# Anderson's bound from overlapping clusters, with boundary terms: two C–H σ bonds and one empty orbital of methylborane

Methylborane (CH₅B, SMILES CB). Bond lengths in Å: C–H3, C–H5 1.09. We keep 4 electrons in 5 atom-centred combinations of RHF/cc-pVDZ orbitals, and freeze the other 12. They are 1 = sp(C→H3), 2 = s(H3), 3 = sp(C→H5), 4 = s(H5), 5 = p(B). Only the Coulomb integrals (pp|qq) and the larger exchange integrals (pq|pq) are kept, and the mean field of the others is included in h. Off-diagonal elements of h that are smaller than 40 millihartree are dropped.

H = Σ h_pq E_pq + ½ Σ (pq|rs) (E_pq E_rs − δ_qr E_ps), where E_pq = a†_p↑ a_q↑ + a†_p↓ a_q↓. It is defined by these rounded integrals, in units of 5 millihartree, with h_pq = h_qp and (pq|rs) = (qp|rs) = (rs|pq). Any others are zero.
h11 = −391, h22 = −298, h33 = −391, h44 = −298, h55 = −170, h12 = −79, h13 = −10, h14 = −9, h15 = −10, h23 = −9, h24 = −12, h34 = −79, h35 = −10
(11|11) = 158, (11|22) = 99, (11|33) = 131, (11|44) = 76, (11|55) = 56, (22|22) = 160, (22|33) = 76, (22|44) = 53, (22|55) = 43, (33|33) = 158, (33|44) = 99, (33|55) = 56, (44|44) = 160, (44|55) = 43, (55|55) = 97
(13|13) = 14

Proved bounds are rounded outwards, and the gaps between them come from the printed numbers. Means, estimates and other approximate numbers below are rounded one at a time, so a list of them can miss its exact total in the last digit, and one that shows as zero may just be small. The bounds and gains that are used to compare choices come from unrounded coefficients, so a proof with rounded ones can differ from them. Choices that are combined are tuned again together, so their gains do not simply add.

The aim is to bound the lowest energy E of 4 electrons from below. If H is a sum of terms H_c on small clusters, and each has the lowest level e_c, then every H_c − e_c is a sum of squares, and E ≥ Σ e_c. Let z1 = E_11 − 1 be the excess of electrons in orbital 1, S1 its spin, T12 = E_12 + E_21 a hop and P12 = (E_12² + E_21²)/2 a pair hop, and so on.

## A trial state

For an upper bound use a Gutzwiller state ψ. Start from the determinant with these molecular orbitals, given as unnormalized combinations of orbitals 1 to 5:
two electrons in each of (50, 49, 0, 0, 4) and (0, 0, 50, 49, 4)
Expand it in occupations of the original orbitals, and multiply each term by g_p for every doubly occupied p, with g = (0.9, 0.75, 0.9, 0.75, 0.85).
Summing exactly over its determinants gives ⟨z⟩ ≈ (0.09, −0.09, 0.09, −0.09, −0.98) and E ≤ −1116.31.

## Making H short-ranged

Choose a few clusters so that every hop and exchange integral lies in one, preferring those whose couplings are strong and share an orbital: A = {1, 2, 3, 4} and B = {1, 2, 3, 5}. We allow at most three clusters of four orbitals, and stop sooner if an extra one would add little in that respect.
In terms of the z, H has the constant −823, the linear terms 43 z1 + 53 z2 + 43 z3 + 53 z4 + 76.5 z5, and the repulsion ½ Σ J_pq z_p z_q, with J_pq = (pp|qq) − ½ (pq|pq) for p ≠ q and J_pp = (pp|pp). An exchange integral also contributes (pq|pq)(P_pq − 2 S_p·S_q). The repulsion reaches beyond the clusters, so split it into a part that fits inside them and a long-ranged part W(z) that is a sum of squares when the charges add up to zero. The more is kept inside, the less is lost with W. Tuned numerically for clusters that share each term equally, and rounded, the part inside is
44.2 z1² + 64.2 z2² + 1.1 z3² + 2.2 z4² + 83.2 z5² + 48.5 z1 z2 + 11.4 z1 z3 − 36.5 z1 z4 + 56 z1 z5 − 17.6 z2 z3 − 40.5 z2 z4 + 62 z2 z5 − 56.6 z3 z4 + 12.9 z3 z5
Exact elimination shows that the rest, W, is nonnegative for charges that add up to zero. So W(z − m) ≥ 0 for m = (0.1, −0.1, 0.1, −0.1, −1), which is near ⟨z⟩ and has the same sum as z. Dropping that square leaves W(z) − W(z − m), which has at most a constant and terms that are linear in z. Since Σ z = −1, we can also take a tuned chemical potential μ = −22.1 from every linear term and put it in the constant, which matters because the number of electrons in a cluster is not fixed. Then
H ≥ −764.292 + 67.02 z1 + 96 z2 + 23.92 z3 + 34 z4 + 169.91 z5 + 44.2 z1² + 64.2 z2² + 1.1 z3² + 2.2 z4² + 83.2 z5² + 48.5 z1 z2 + 11.4 z1 z3 − 36.5 z1 z4 + 56 z1 z5 − 17.6 z2 z3 − 40.5 z2 z4 + 62 z2 z5 − 56.6 z3 z4 + 12.9 z3 z5 − 79 T12 − 10 T13 − 28 S1·S3 + 14 P13 − 9 T14 − 10 T15 − 9 T23 − 12 T24 − 79 T34 − 10 T35

## Equal shares

Divide each term about equally among the clusters that contain it:
HA = 33.5 z1 + 48 z2 + 12 z3 + 34 z4 + 22.1 z1² + 32.1 z2² + 0.6 z3² + 2.2 z4² + 24.3 z1 z2 − 39.5 T12 + 5.7 z1 z3 − 5 T13 − 14 S1·S3 + 7 P13 − 36.5 z1 z4 − 9 T14 − 8.8 z2 z3 − 4.5 T23 − 40.5 z2 z4 − 12 T24 − 56.6 z3 z4 − 79 T34
HB = 33.52 z1 + 48 z2 + 11.92 z3 + 169.91 z5 + 22.1 z1² + 32.1 z2² + 0.5 z3² + 83.2 z5² + 24.2 z1 z2 − 39.5 T12 + 5.7 z1 z3 − 5 T13 − 14 S1·S3 + 7 P13 + 56 z1 z5 − 10 T15 − 8.8 z2 z3 − 4.5 T23 + 62 z2 z5 + 12.9 z3 z5 − 10 T35

| cluster | lowest level, rounded down, with its three best numbers of electrons |
| --- | --- |
| A | −198.98 with 1 (doublet); −199.22 with 3 (doublet); −199.24 with 4 (singlet) |
| B | −155.74 with 2 (singlet); −155.76 with 3 (doublet); −155.87 with 4 (singlet) |

So E ≥ −764.292 − 199.24 − 155.87 = −1119.402.

## Where the clusters disagree

The bound can be low because we dropped a square, or because the separate ground states of the clusters fail to fit together into one state of all the electrons. To fit, they must at least agree about the orbitals that they share. We compare seven types of operator on those orbitals: charges, squared charges, products of charges, hops, spin couplings, pair hops and hops times charges, by which we mean (z_p + z_q) T_pq. Here are the means in those ground states, for up to three operators of each type, on which they differ most.

| operator | in each cluster | in ψ |
| --- | --- | --- |
| z1 | 0.11 in A, −0.05 in B | 0.09 |
| z2 | −0.12 in A, 0.05 in B | −0.09 |
| z3 | 0.10 in A, 0.97 in B | 0.09 |
| z3² | 0.42 in A, 0.97 in B | 0.41 |
| z1 z3 | 0.00 in A, −0.05 in B | 0.01 |
| T13 | −0.13 in A, 0.08 in B | −0.01 |
| P13 | 0.00 in A, −0.03 in B | 0.00 |
| (z1 + z3) T13 | −0.01 in A, 0.06 in B | 0.00 |
| z2 z3 | 0.00 in A, 0.04 in B | −0.01 |
| T23 | −0.07 in A, −0.10 in B | −0.01 |
| (z2 + z3) T23 | 0.00 in A, −0.04 in B | 0.00 |

Adding x times an operator to one cluster and taking it from another leaves the sum unchanged. To first order it raises the bound by x times the difference of the means, so it should be added where its mean is larger. But that holds only until another level of a cluster becomes its lowest, which can be almost at once, as tuning μ tends to leave two levels nearly tied. So the means are only a guide. Even operators that aren't in H can be moved.

Here is the bound when some types of operator may be moved in the best way, with μ and the split of the repulsion tuned again each time (computed, not proved). With exactly equal shares it is about −1119.18, and all the types together would give about −1117.65. To find which of them matter, add them one at a time, best first. Stop at four, or once all the rest would gain less than 1 millihartree or 8% of the remaining gap to the upper bound. Besides rounding, two things can make a proof fall short of these bounds: its tuning favours small coefficients, and leaves W a safety margin.

Alone: charges, −1118.84; squared charges, −1119.17; products of charges, −1118.93; hops, −1118.06; spin couplings, −1119.11; pair hops, −1119.17; hops times charges, −1119.07. Take the hops.

Adding next: charges, −1117.73; squared charges, −1118.02; products of charges, −1117.83; spin couplings, −1117.94; pair hops, −1118.05; hops times charges, −1118.00. Take the charges.

## A second bound

Tuned again for that choice, and rounded, the part inside is
22.7 z1² + 56.2 z2² + 0.6 z3² + 36.7 z4² + 48.7 z5² + 19 z1 z2 − 10.6 z1 z3 − 23.5 z1 z4 − 26.1 z2 z3 − 14 z2 z4 + 19.5 z2 z5 − 22.6 z3 z4 − 22 z3 z5
Exact elimination shows that the new W is also nonnegative for charges that add up to zero. With the same m, and μ = −45.2,
H ≥ −770.852 + 38.97 z1 + 81.45 z2 + 16.97 z3 + 61.95 z4 + 128.85 z5 + 22.7 z1² + 56.2 z2² + 0.6 z3² + 36.7 z4² + 48.7 z5² + 19 z1 z2 − 10.6 z1 z3 − 23.5 z1 z4 − 26.1 z2 z3 − 14 z2 z4 + 19.5 z2 z5 − 22.6 z3 z4 − 22 z3 z5 − 79 T12 − 10 T13 − 28 S1·S3 + 14 P13 − 9 T14 − 10 T15 − 9 T23 − 12 T24 − 79 T34 − 10 T35

Letting the hops and charges move, and rounding, gives
HA = 20.3 z1 + 33.2 z2 + 38.3 z3 + 61.95 z4 + 11.3 z1² + 28.1 z2² + 0.3 z3² + 36.7 z4² + 9.5 z1 z2 − 39.5 T12 − 5.3 z1 z3 − 11.2 T13 − 14 S1·S3 + 7 P13 − 23.5 z1 z4 − 9 T14 − 13.1 z2 z3 − 8 T23 − 14 z2 z4 − 12 T24 − 22.6 z3 z4 − 79 T34
HB = 18.67 z1 + 48.25 z2 − 21.33 z3 + 128.85 z5 + 11.4 z1² + 28.1 z2² + 0.3 z3² + 48.7 z5² + 9.5 z1 z2 − 39.5 T12 − 5.3 z1 z3 + 1.2 T13 − 14 S1·S3 + 7 P13 − 10 T15 − 13 z2 z3 − T23 + 19.5 z2 z5 − 22 z3 z5 − 10 T35

| cluster | lowest level, rounded down, with its three best numbers of electrons |
| --- | --- |
| A | −198.45 with 2 (singlet); −198.48 with 3 (doublet); −198.52 with 4 (singlet) |
| B | −148.54 with 2 (singlet); −148.48 with 3 (doublet); −148.46 with 4 (singlet) |

So E ≥ −770.852 − 198.52 − 148.54 = −1117.912.

The lower bound is at most 1.61 below the upper bound. Evaluating each nonnegative part in ψ shows where that slack lies.

| part | slack |
| --- | --- |
| the dropped square W(z − m) | 0.08 |
| cluster A, above its lowest level | 0.98 |
| cluster B, above its lowest level | 0.54 |
| rounding of the total and of the rows above | 0.01 |

## Result

So, rounding outwards, −1117.92 ≤ E ≤ −1116.31 is proved for this Hamiltonian. The window is 1.61 wide (about 8.1 millihartree). Diagonalizing in floating point gives E ≈ −1116.92, which isn't part of the proof.

# The same method for two C–H σ bonds and one empty orbital of methylborane with its C–H5 bond stretched to 1.75 Å

Methylborane (CH₅B, SMILES CB), with its C–H5 bond stretched from 1.09 to 1.75 Å. Bond lengths in Å: C–H3 1.09. We keep 4 electrons in 5 atom-centred combinations of RHF/cc-pVDZ orbitals, and freeze the other 12. They are 1 = sp(C→H3), 2 = s(H3), 3 = sp(C→H5), 4 = s(H5), 5 = p(B). Only the Coulomb integrals (pp|qq) and the larger exchange integrals (pq|pq) are kept, and the mean field of the others is included in h. Off-diagonal elements of h that are smaller than 40 millihartree are dropped.

H = Σ h_pq E_pq + ½ Σ (pq|rs) (E_pq E_rs − δ_qr E_ps), where E_pq = a†_p↑ a_q↑ + a†_p↓ a_q↓. It is defined by these rounded integrals, in units of 5 millihartree, with h_pq = h_qp and (pq|rs) = (qp|rs) = (rs|pq). Any others are zero.
h11 = −365, h22 = −286, h33 = −342, h44 = −260, h55 = −162, h12 = −80, h13 = −10, h15 = −12, h34 = −31, h35 = −10
(11|11) = 161, (11|22) = 100, (11|33) = 122, (11|44) = 56, (11|55) = 56, (22|22) = 161, (22|33) = 73, (22|44) = 43, (22|55) = 43, (33|33) = 133, (33|44) = 69, (33|55) = 55, (44|44) = 134, (44|55) = 37, (55|55) = 97
(13|13) = 12

The aim is to bound the lowest energy E of 4 electrons from below.

## A trial state

For an upper bound use a Gutzwiller state ψ. Start from the determinant with these molecular orbitals, given as unnormalized combinations of orbitals 1 to 5:
two electrons in each of (50, 50, 4, −2, 5) and (1, −1, 28, 50, 4)
Expand it in occupations of the original orbitals, and multiply each term by g_p for every doubly occupied p, with g = (0.95, 0.7, 1, 0.4, 0.75).
Summing exactly over its determinants gives ⟨z⟩ ≈ (0.11, −0.13, −0.08, 0.07, −0.97) and E ≤ −970.69.

## Making H short-ranged

Choose a few clusters so that every hop and exchange integral lies in one, preferring those whose couplings are strong and share an orbital: A = {1, 2, 3, 5} and B = {1, 3, 4, 5}. We allow at most three clusters of four orbitals, and stop sooner if an extra one would add little in that respect.
In terms of the z, H has the constant −767, the linear terms 43.5 z1 + 53.5 z2 + 37.5 z3 + 12 z4 + 77.5 z5, and the repulsion ½ Σ J_pq z_p z_q, with J_pq = (pp|qq) − ½ (pq|pq) for p ≠ q and J_pp = (pp|pp). An exchange integral also contributes (pq|pq)(P_pq − 2 S_p·S_q). The repulsion reaches beyond the clusters, so split it into a part that fits inside them and a long-ranged part W(z) that is a sum of squares when the charges add up to zero. Tuned numerically for clusters that share each term equally, and rounded, the part inside is
2.1 z1² + 43.2 z2² + 1.4 z3² + 61.2 z4² + 64.3 z5² − 15.6 z1 z2 − 27.4 z1 z3 − 28.1 z1 z4 − 6.5 z1 z5 − 29.3 z2 z3 + 21.6 z2 z5 − 1.8 z3 z4 + 5.8 z3 z5 + 47.1 z4 z5
Exact elimination shows that the rest, W, is nonnegative for charges that add up to zero. So W(z − m) ≥ 0 for m = (0.1, −0.1, −0.1, 0.1, −1), which is near ⟨z⟩ and has the same sum as z. Dropping that square leaves W(z) − W(z − m), which has at most a constant and terms that are linear in z. Since Σ z = −1, we can also take a tuned chemical potential μ = −17.7 from every linear term and put it in the constant, which matters because the number of electrons in a cluster is not fixed. Then
H ≥ −735.322 − 3.11 z1 + 47.97 z2 + 4.17 z3 + 37.99 z4 + 124.98 z5 + 2.1 z1² + 43.2 z2² + 1.4 z3² + 61.2 z4² + 64.3 z5² − 15.6 z1 z2 − 27.4 z1 z3 − 28.1 z1 z4 − 6.5 z1 z5 − 29.3 z2 z3 + 21.6 z2 z5 − 1.8 z3 z4 + 5.8 z3 z5 + 47.1 z4 z5 − 80 T12 − 10 T13 − 24 S1·S3 + 12 P13 − 12 T15 − 31 T34 − 10 T35

## Equal shares

Divide each term about equally among the clusters that contain it:
HA = −1.6 z1 + 47.97 z2 + 2.1 z3 + 62.5 z5 + 1.1 z1² + 43.2 z2² + 0.7 z3² + 32.1 z5² − 15.6 z1 z2 − 80 T12 − 13.7 z1 z3 − 5 T13 − 12 S1·S3 + 6 P13 − 3.3 z1 z5 − 6 T15 − 29.3 z2 z3 + 21.6 z2 z5 + 2.9 z3 z5 − 5 T35
HB = −1.51 z1 + 2.07 z3 + 37.99 z4 + 62.48 z5 + z1² + 0.7 z3² + 61.2 z4² + 32.2 z5² − 13.7 z1 z3 − 5 T13 − 12 S1·S3 + 6 P13 − 28.1 z1 z4 − 3.2 z1 z5 − 6 T15 − 1.8 z3 z4 − 31 T34 + 2.9 z3 z5 − 5 T35 + 47.1 z4 z5

| cluster | lowest level, rounded down, with its three best numbers of electrons |
| --- | --- |
| A | −166.41 with 2 (singlet); −166.43 with 3 (doublet); −165.99 with 4 (singlet) |
| B | −70.91 with 2 (singlet); −70.87 with 3 (doublet); −70.95 with 4 (singlet) |

So E ≥ −735.322 − 166.43 − 70.95 = −972.702.

## Where the clusters disagree

The bound can be low because we dropped a square, or because the separate ground states of the clusters fail to fit together into one state of all the electrons. Here are the means in those ground states, for up to three operators of each type, on which they differ most.

| operator | in each cluster | in ψ |
| --- | --- | --- |
| z1 | 0.11 in A, 0.86 in B | 0.11 |
| z5 | −0.95 in A, −0.91 in B | −0.97 |
| z1² | 0.42 in A, 0.87 in B | 0.41 |
| z3² | 0.05 in A, 0.32 in B | 0.30 |
| z5² | 0.95 in A, 0.91 in B | 0.97 |
| z1 z3 | −0.01 in A, −0.11 in B | −0.01 |
| T13 | 0.10 in A, 0.41 in B | 0.17 |
| (z1 + z3) T13 | 0.02 in A, 0.30 in B | 0.01 |
| z1 z5 | −0.10 in A, −0.86 in B | −0.11 |
| T15 | 0.15 in A, 0.77 in B | 0.22 |
| S1·S5 | 0.00 in A, −0.06 in B | 0.00 |
| P15 | 0.00 in A, 0.04 in B | 0.00 |
| (z1 + z5) T15 | −0.07 in A, −0.01 in B | −0.11 |
| z3 z5 | 0.00 in A, 0.06 in B | 0.06 |
| T35 | 0.41 in A, 0.21 in B | 0.27 |
| (z3 + z5) T35 | −0.41 in A, −0.09 in B | −0.20 |

Here is the bound when some types of operator may be moved in the best way, with μ and the split of the repulsion tuned again each time (computed, not proved). With exactly equal shares it is about −972.56, and all the types together would give about −971.43.

Alone: charges, −972.12; squared charges, −972.48; products of charges, −972.45; hops, −971.68; spin couplings, −972.13; pair hops, −972.55; hops times charges, −972.03. Take the hops.

Adding next: charges, −971.66; squared charges, −971.54; products of charges, −971.67; spin couplings, −971.57; pair hops, −971.68; hops times charges, −971.64. Take the squared charges.

## A second bound

Tuned again for that choice, and rounded, the part inside is
23.6 z1² + 45.6 z2² + 11.8 z3² + 58.8 z4² + 40.3 z5² + 8.3 z1 z2 + 4.5 z1 z3 − 9 z1 z4 − 9 z1 z5 − 16.5 z2 z3 + 6.2 z3 z4 − 7.8 z3 z5 + 20.7 z4 z5
Exact elimination shows that the new W is also nonnegative for charges that add up to zero. With the same m, and μ = −16.6,
H ≥ −761.052 − 7.34 z1 + 24.64 z2 − 11.16 z3 + 9.86 z4 + 75.25 z5 + 23.6 z1² + 45.6 z2² + 11.8 z3² + 58.8 z4² + 40.3 z5² + 8.3 z1 z2 + 4.5 z1 z3 − 9 z1 z4 − 9 z1 z5 − 16.5 z2 z3 + 6.2 z3 z4 − 7.8 z3 z5 + 20.7 z4 z5 − 80 T12 − 10 T13 − 24 S1·S3 + 12 P13 − 12 T15 − 31 T34 − 10 T35

Letting the hops and squared charges move, and rounding, gives
HA = −3.7 z1 + 24.64 z2 − 5.6 z3 + 37.6 z5 + 23.5 z1² + 45.6 z2² + 0.9 z3² + 20.1 z5² + 8.3 z1 z2 − 80 T12 + 2.3 z1 z3 − 7.1 T13 − 12 S1·S3 + 6 P13 − 4.5 z1 z5 − 10.2 T15 − 16.5 z2 z3 − 3.9 z3 z5 − 2.9 T35
HB = −3.64 z1 − 5.56 z3 + 9.86 z4 + 37.65 z5 + 0.1 z1² + 10.9 z3² + 58.8 z4² + 20.2 z5² + 2.2 z1 z3 − 2.9 T13 − 12 S1·S3 + 6 P13 − 9 z1 z4 − 4.5 z1 z5 − 1.8 T15 + 6.2 z3 z4 − 31 T34 − 3.9 z3 z5 − 7.1 T35 + 20.7 z4 z5

| cluster | lowest level, rounded down, with its three best numbers of electrons |
| --- | --- |
| A | −153.3 with 2 (singlet); −153.35 with 3 (doublet); −153.35 with 4 (singlet) |
| B | −57.3 with 2 (singlet); −57.24 with 3 (doublet); −57.22 with 4 (singlet) |

So E ≥ −761.052 − 153.35 − 57.3 = −971.702.

The lower bound is at most 1.02 below the upper bound.

| part | slack |
| --- | --- |
| the dropped square W(z − m) | 0.07 |
| cluster A, above its lowest level | 0.37 |
| cluster B, above its lowest level | 0.56 |
| rounding of the total and of the rows above | 0.02 |

## Result

So, rounding outwards, −971.71 ≤ E ≤ −970.69 is proved for this Hamiltonian. The window is 1.02 wide (about 5.1 millihartree). Diagonalizing in floating point gives E ≈ −971.43, which isn't part of the proof.

# The same method for two C–H σ bonds and one empty orbital of methylborane with its C–H5 bond stretched to 2.55 Å

Methylborane (CH₅B, SMILES CB), with its C–H5 bond stretched from 1.09 to 2.55 Å. Bond lengths in Å: C–H3 1.09. We keep 4 electrons in 5 atom-centred combinations of RHF/cc-pVDZ orbitals, and freeze the other 12. They are 1 = sp(C→H3), 2 = s(H3), 3 = p(C→H5), 4 = s(H5), 5 = p(B). Only the Coulomb integrals (pp|qq) and the larger exchange integrals (pq|pq) are kept, and the mean field of the others is included in h. Off-diagonal elements of h that are smaller than 40 millihartree are dropped.

H = Σ h_pq E_pq + ½ Σ (pq|rs) (E_pq E_rs − δ_qr E_ps), where E_pq = a†_p↑ a_q↑ + a†_p↓ a_q↓. It is defined by these rounded integrals, in units of 5 millihartree, with h_pq = h_qp and (pq|rs) = (qp|rs) = (rs|pq). Any others are zero.
h11 = −346, h22 = −275, h33 = −308, h44 = −220, h55 = −155, h12 = −79, h13 = −9, h15 = −12, h34 = −14, h35 = −9
(11|11) = 163, (11|22) = 100, (11|33) = 117, (11|44) = 42, (11|55) = 55, (22|22) = 162, (22|33) = 72, (22|44) = 34, (22|55) = 43, (33|33) = 119, (33|44) = 50, (33|55) = 55, (44|44) = 117, (44|55) = 31, (55|55) = 97
(13|13) = 12

The aim is to bound the lowest energy E of 4 electrons from below.

## A trial state

For an upper bound use a Gutzwiller state ψ. Start from the determinant with these molecular orbitals, given as unnormalized combinations of orbitals 1 to 5:
two electrons in each of (50, 49, 4, −1, 5) and (1, 0, 14, 50, 2)
Expand it in occupations of the original orbitals, and multiply each term by g_p for every doubly occupied p, with g = (0.95, 0.7, 1, 0.15, 0.7).
Summing exactly over its determinants gives ⟨z⟩ ≈ (0.13, −0.14, −0.10, 0.09, −0.97) and E ≤ −885.20.

## Making H short-ranged

Choose a few clusters so that every hop and exchange integral lies in one, preferring those whose couplings are strong and share an orbital: A = {1, 2, 3, 5} and B = {1, 3, 4, 5}. We allow at most three clusters of four orbitals, and stop sooner if an extra one would add little in that respect.
In terms of the z, H has the constant −711, the linear terms 43.5 z1 + 55 z2 + 39.5 z3 − 4.5 z4 + 77.5 z5, and the repulsion ½ Σ J_pq z_p z_q, with J_pq = (pp|qq) − ½ (pq|pq) for p ≠ q and J_pp = (pp|pp). An exchange integral also contributes (pq|pq)(P_pq − 2 S_p·S_q). The repulsion reaches beyond the clusters, so split it into a part that fits inside them and a long-ranged part W(z) that is a sum of squares when the charges add up to zero. Tuned numerically for clusters that share each term equally, and rounded, the part inside is
1.8 z1² + 24.8 z2² + 7 z3² + 80.7 z4² + 61.7 z5² − 35.9 z1 z2 − 21.2 z1 z3 − 15.5 z1 z4 − 11.5 z1 z5 − 36.7 z2 z3 + 19.7 z3 z4 + 15.7 z3 z5 + 66.4 z4 z5
Exact elimination shows that the rest, W, is nonnegative for charges that add up to zero. So W(z − m) ≥ 0 for m = (0.1, −0.1, −0.1, 0.1, −1), which is near ⟨z⟩ and has the same sum as z. Dropping that square leaves W(z) − W(z − m), which has at most a constant and terms that are linear in z. Since Σ z = −1, we can also take a tuned chemical potential μ = −20 from every linear term and put it in the constant, which matters because the number of electrons in a cluster is not fixed. Then
H ≥ −682.92 − 8.12 z1 + 26.88 z2 + 15.08 z3 + 45.78 z4 + 118.78 z5 + 1.8 z1² + 24.8 z2² + 7 z3² + 80.7 z4² + 61.7 z5² − 35.9 z1 z2 − 21.2 z1 z3 − 15.5 z1 z4 − 11.5 z1 z5 − 36.7 z2 z3 + 19.7 z3 z4 + 15.7 z3 z5 + 66.4 z4 z5 − 79 T12 − 9 T13 − 24 S1·S3 + 12 P13 − 12 T15 − 14 T34 − 9 T35

## Equal shares

Divide each term about equally among the clusters that contain it:
HA = −4.1 z1 + 26.88 z2 + 7.5 z3 + 59.4 z5 + 0.9 z1² + 24.8 z2² + 3.5 z3² + 30.9 z5² − 35.9 z1 z2 − 79 T12 − 10.6 z1 z3 − 4.5 T13 − 12 S1·S3 + 6 P13 − 5.8 z1 z5 − 6 T15 − 36.7 z2 z3 + 7.8 z3 z5 − 4.5 T35
HB = −4.02 z1 + 7.58 z3 + 45.78 z4 + 59.38 z5 + 0.9 z1² + 3.5 z3² + 80.7 z4² + 30.8 z5² − 10.6 z1 z3 − 4.5 T13 − 12 S1·S3 + 6 P13 − 15.5 z1 z4 − 5.7 z1 z5 − 6 T15 + 19.7 z3 z4 − 14 T34 + 7.9 z3 z5 − 4.5 T35 + 66.4 z4 z5

| cluster | lowest level, rounded down, with its three best numbers of electrons |
| --- | --- |
| A | −161.8 with 2 (singlet); −161.8 with 3 (doublet); −157.77 with 4 (singlet) |
| B | −42.77 with 2 (singlet); −42.77 with 3 (doublet); −42.77 with 4 (singlet) |

So E ≥ −682.92 − 161.8 − 42.77 = −887.49.

## Where the clusters disagree

The bound can be low because we dropped a square, or because the separate ground states of the clusters fail to fit together into one state of all the electrons. Here are the means in those ground states, for up to three operators of each type, on which they differ most.

| operator | in each cluster | in ψ |
| --- | --- | --- |
| z1 | 0.11 in A, 0.76 in B | 0.13 |
| z3 | −0.04 in A, 0.07 in B | −0.10 |
| z5 | −0.95 in A, −0.90 in B | −0.97 |
| z1² | 0.42 in A, 0.77 in B | 0.41 |
| z3² | 0.05 in A, 0.27 in B | 0.17 |
| z5² | 0.95 in A, 0.90 in B | 0.97 |
| z1 z3 | −0.01 in A, −0.08 in B | −0.02 |
| T13 | 0.09 in A, 0.65 in B | 0.15 |
| (z1 + z3) T13 | 0.02 in A, 0.58 in B | 0.02 |
| z1 z5 | −0.10 in A, −0.76 in B | −0.13 |
| T15 | 0.15 in A, 0.76 in B | 0.23 |
| S1·S5 | 0.00 in A, −0.06 in B | 0.00 |
| P15 | 0.00 in A, 0.04 in B | 0.00 |
| (z1 + z5) T15 | −0.07 in A, −0.03 in B | −0.11 |
| z3 z5 | 0.00 in A, −0.07 in B | 0.08 |
| T35 | 0.42 in A, 0.37 in B | 0.26 |
| (z3 + z5) T35 | −0.41 in A, −0.14 in B | −0.23 |

Here is the bound when some types of operator may be moved in the best way, with μ and the split of the repulsion tuned again each time (computed, not proved). With exactly equal shares it is about −887.47, and all the types together would give about −885.88.

Alone: charges, −887.26; squared charges, −887.10; products of charges, −887.40; hops, −886.70; spin couplings, −886.97; pair hops, −887.46; hops times charges, −887.09. Take the hops.

Adding next: charges, −886.60; squared charges, −886.44; products of charges, −886.53; spin couplings, −886.21; pair hops, −886.69; hops times charges, −886.55. Take the spin couplings.

Adding next: charges, −886.12; squared charges, −885.98; products of charges, −886.05; pair hops, −886.20; hops times charges, −886.08. Take the squared charges.

## A second bound

Tuned again for that choice, and rounded, the part inside is
24.9 z1² + 42.7 z2² + 5.2 z3² + 62.7 z4² + 43.5 z5² + 5.2 z1 z2 + 0.2 z1 z3 − 10.3 z1 z4 − 6.5 z1 z5 − 20.5 z2 z3 − 0.2 z2 z5 − 4.2 z3 z5 + 30.3 z4 z5
Exact elimination shows that the new W is also nonnegative for charges that add up to zero. With the same m, and μ = −17.6,
H ≥ −702.422 − 4.41 z1 + 25.37 z2 − 6.13 z3 + 8.39 z4 + 81.08 z5 + 24.9 z1² + 42.7 z2² + 5.2 z3² + 62.7 z4² + 43.5 z5² + 5.2 z1 z2 + 0.2 z1 z3 − 10.3 z1 z4 − 6.5 z1 z5 − 20.5 z2 z3 − 0.2 z2 z5 − 4.2 z3 z5 + 30.3 z4 z5 − 79 T12 − 9 T13 − 24 S1·S3 + 12 P13 − 12 T15 − 14 T34 − 9 T35

Letting the hops, spin couplings and squared charges move, and rounding, gives
HA = −2.2 z1 + 25.37 z2 − 3.1 z3 + 40.5 z5 + 24.6 z1² + 42.7 z2² + 1.7 z3² + 21.4 z5² + 5.2 z1 z2 − 79 T12 + 0.1 z1 z3 − 8.3 T13 − 22 S1·S3 + 6 P13 − 3.3 z1 z5 − 10.1 T15 − 20.5 z2 z3 − 0.2 z2 z5 − 2.1 z3 z5 − 3.9 T35
HB = −2.21 z1 − 3.03 z3 + 8.39 z4 + 40.58 z5 + 0.3 z1² + 3.5 z3² + 62.7 z4² + 22.1 z5² + 0.1 z1 z3 − 0.7 T13 − 2 S1·S3 + 6 P13 − 10.3 z1 z4 − 3.2 z1 z5 − 1.9 T15 − 14 T34 − 2.1 z3 z5 − 5.1 T35 + 30.3 z4 z5

| cluster | lowest level, rounded down, with its three best numbers of electrons |
| --- | --- |
| A | −153.13 with 2 (singlet); −153.2 with 3 (doublet); −151.79 with 4 (singlet) |
| B | −30.41 with 2 (singlet); −30.46 with 3 (doublet); −30.52 with 4 (singlet) |

So E ≥ −702.422 − 153.2 − 30.52 = −886.142.

The lower bound is at most 0.95 below the upper bound.

| part | slack |
| --- | --- |
| the dropped square W(z − m) | 0.06 |
| cluster A, above its lowest level | 0.58 |
| cluster B, above its lowest level | 0.29 |
| rounding of the total and of the rows above | 0.02 |

## Result

So, rounding outwards, −886.15 ≤ E ≤ −885.20 is proved for this Hamiltonian. The window is 0.95 wide (about 4.8 millihartree). Diagonalizing in floating point gives E ≈ −885.88, which isn't part of the proof.